The Hartree–Fock weight in H₂NBe, from energy moments

H₂NBe is planar (yz), with N–Be in that order along the twofold axis z. It has N–H = 1.02 Å, N–Be = 1.51 Å and ∠HNBe = 125°. Ĥ is the Coulomb Hamiltonian of 9 electrons (4 more are frozen) in 9 orbitals: 3a₁² 1b₂² 4a₁² 1b₁² 5a₁¹ of Hartree–Fock (ROHF) in cc-pVDZ, and the lowest 4 of the 5 virtual combinations closest to the ANO-RCC-MB space. Its rounded integrals define a finite-basis problem, not the continuum one. Energies are in mEh, with totals counted from E(ROHF) = −70.246 Eh. The spin-averaged Fock levels are 3a₁ −1096 (63% on N), 1b₂ −624 (60% on N), 4a₁ −567 (71% on N), 1b₁ −390 (87% on N), 5a₁ −103 (99% on Be), 2b₂ 151 (96% on Be), 2b₁ 208 (87% on Be), 6a₁ 428 (42% on Be) and 3b₂ 663 (58% on H). Percentages are uncertified weights of orbitals on sets of like atoms and, below, of vectors in excitations i → a of the ROHF determinant (only the largest are listed).

ψ is the lowest of 2256 ²A₁ states (in C₂v), with energy E₀. Bound w = |⟨Φ|ψ⟩|², for the ROHF determinant Φ, from its Lanczos coefficients a_k (diagonal) and b_k, which encode its energy moments, and a sharp floor under the second level. Bounds are rounded outwards. Widths are taken from the printed bounds; other table entries, intermediate steps and diagnostics use unrounded values.

As exceptions, (V/D)², the share of the variance and the share of the slack come from the printed numbers.

The second ²A₁ level (81% 1b₁ → 2b₁), rounded down, is β = 228. A verified Cholesky factorization of Ĥ − β plus a rank-one term proves that only ψ lies below it (this step needs the whole matrix, and is not timed below). So w is Φ's whole weight below 228. These are the heaviest excitations in ψ, each with the norm V and mean energy D of its part of ĤΦ, and the first-order weight (V/D)² (all uncertified):
excitation | coupling V | energy D | (V/D)² | weight in ψ
1b₁ → 2b₁ | 14 | 318 | 0.0019 | 0.0068
1b₁² → 2b₁² | 63 | 914 | 0.0048 | 0.0055
1b₂² → 3b₂² | 131 | 1753 | 0.0056 | 0.0047
3a₁ 1b₂ → 6a₁ 3b₂ | 134 | 2227 | 0.0036 | 0.0036
3a₁ 1b₁ → 2b₁ 6a₁ | 89 | 1739 | 0.0026 | 0.0027

Their V² make up 63% of the variance, b₁² = 273.30². With a₁ = 0, Cantelli's inequality gives w ≥ 228²/(228² + 273.30²) ≈ 0.410. Next, a₂ = 1914.58, so the Ritz values are 957.29 ∓ √(957.29² + 273.30²) = −38.25 and 1952.83. As E₀ is below the first, averaging (Ĥ − 1952.83)² in Φ gives w ≤ (273.30² + 1952.83²)/1991.08² ≈ 0.981 (Gauss). For the other side, the pivots of the Lanczos matrix minus β start from d₁ = −228, with d₂ = 1914.58 − 228 + 273.30²/228 = 2014.2. Closing the chain with a* = β + b₂²/d₂ = 228 + 659.15²/2014.2 = 443.7 makes β an eigenvalue, with the levels −66.2, 228 and 2196.5 (Gauss–Radau) and the lowest eigenvector (1, −0.2421, 0.3130). No spectrum with these moments has less weight below β (Chebyshev–Markov–Stieltjes), so w ≥ 1/(1 + 0.2421² + 0.3130²) ≈ 0.864.

Repeating this for 10 steps (51 ms to find a_k and b_k), the lowest levels also enclose E₀ (Lehmann, Ritz). The last column uses the uncertified w = 0.96187:
k | a_k | b_k | d_k | a* | E₀ ≥ | E₀ ≤ | w ≥ | w ≤ | width/(1 − w)
1 | 0 | 273 | −228 | −100 | −327.6 | 0 | 0.410 | 1 | 15
2 | 1915 | 659 | 2014 | 444 | −66.2 | −38.2 | 0.864 | 0.981 | 3.1
3 | 2389 | 1420 | 1946 | 1265 | −50.3 | −42.0 | 0.932 | 0.976 | 1.2
4 | 3073 | 1565 | 1808 | 1583 | −46.9 | −43.5 | 0.950 | 0.972 | 0.58
5 | 3611 | 2058 | 2028 | 2316 | −45.9 | −44.2 | 0.957 | 0.969 | 0.31
6 | 4176 | 2184 | 1860 | 2792 | −45.49 | −44.66 | 0.9592 | 0.9664 | 0.19
7 | 5091 | 2417 | 2299 | 2769 | −45.34 | −44.91 | 0.9605 | 0.9647 | 0.11
8 | 4769 | 2431 | 2000 | 3183 | −45.28 | −45.05 | 0.9610 | 0.9635 | 0.066
9 | 5232 | 2152 | 2049 | 2488 | −45.25 | −45.14 | 0.9613 | 0.9627 | 0.037
10 | 4620 | 2122 | 2132 | 2340 | −45.226 | −45.176 | 0.96156 | 0.96224 | 0.018

At k = 3, 68% of the slack is in the lower bound, whose spectrum puts 0.049 at 228. The true second level has 0.0063, and the heaviest excited levels have 0.0063 at 229 (81% 1b₁ → 2b₁), 0.0048 at 285 (65% 4a₁ → 5a₁) and 0.0015 at 801 (49% 1b₁² → 2b₁²), uncertified. Lowering β to 91 or 9 would leave w ≥ 0.836 or 0.471. Knowing E₀ = −45.20 would give Eckart's w ≥ 228/273.20 ≈ 0.834, and Gordon's w ≤ 1/(1 + (45.20/273.30)²) ≈ 0.974, and then [0.949, 0.968] at k = 2, [0.9579, 0.9649] at k = 3 and [0.9605, 0.9634] at k = 4.